Ground state of 13 particles with the logarithmic repulsion −ln r on an oblate spheroid

13 identical classical particles lie on the spheroid ρ² + (z/0.25)² = 1 (ρ is the distance from the z axis). Each of the 78 pairs adds v = −ln r, with r the straight-line distance. Enclose the lowest energy E₀ over all configurations.

Bounds are rounded outwards (lower ones down, upper ones up). Gaps come from the printed bounds.

The tangent in r² at r = 1.47 gives v ≥ 0.11473 − 0.23139r² (rounded outwards). All points lie in a ball of squared radius 1, so Σ_pairs r² ≤ 169, and E₀ ≥ −30.2. A regular 13-gon at ρ = 1 has the distances 0.479, 0.929, 1.326, 1.646, 1.87, 1.985. Unrounded, they give v = 0.736825, 0.0731662, −0.282352, −0.498328, −0.625956, −0.685829, so E₀ ≤ −16.6721.

The best of 600 numerical descents (point group D13h), with its particles grouped by place on the meridian, and with distances and energies from the unrounded positions:
particles | ρ | z | azimuths φ (°) | nearest r | Σv within
13 | 1 | 0 | 0 28 55 83 111 138 166 194 222 249 277 305 332 | 0.479 | −16.67217
The total, verified and rounded up, gives E₀ ≤ −16.6721.

Let K(x, x′) = Σ_m K_m(s, s′) cos m(φ − φ′), s being the place on the meridian. If each K_m is a positive semidefinite form in a few functions of s, then Σ_ij K, with i = j included, is a sum of squares. Subtracting it and sharing the one-body terms among the pairs gives E₀ ≥ 78 min [v − 2K(x, x′) + W(x) + W(x′)] with W = −K(x, x)/12. With functions adapted to the trial configuration above, a semidefinite program picks K at sampled positions, and the minimum is then bounded rigorously on small cells that cover all positions. Its dual, the relaxed optimum, is a pair distribution that no configuration need have. The table gives its (uncertified) particle count and mean z. Gaps are relative to 13a|v′(a)| = 13.0, with a = 0.479 the median nearest distance.
functions for m = 0, 1, … | relaxed optimum | lower bound | gap | seconds
2 1 1 1 | 13 at ≈0 | −20.12 | 27% | 4.6
4 2 1 1 1 1 | 13 at ≈0 | −17.73 | 8.1% | 6.3
6 4 3 3 1 1 1 1 | 13 at ≈0 | −16.961 | 2.2% | 5.8
8 6 5 5 3 3 2 1 1 1 1 1 | 13 at ≈0 | −16.6747 | 0.020% | 9.4

A harmonic costs nothing on a thin ring where its own sum vanishes. On the trial's largest row, the unrounded angles give Σ_ij cos m(φ − φ′) = 0 for m = 1 to 11. Most of the best kernel's gap of 0.0026 is lost in passing from sampled positions to whole cells.

In all, −16.6747 ≤ E₀ ≤ −16.6721, a gap of 0.020% against the tangent's 104%.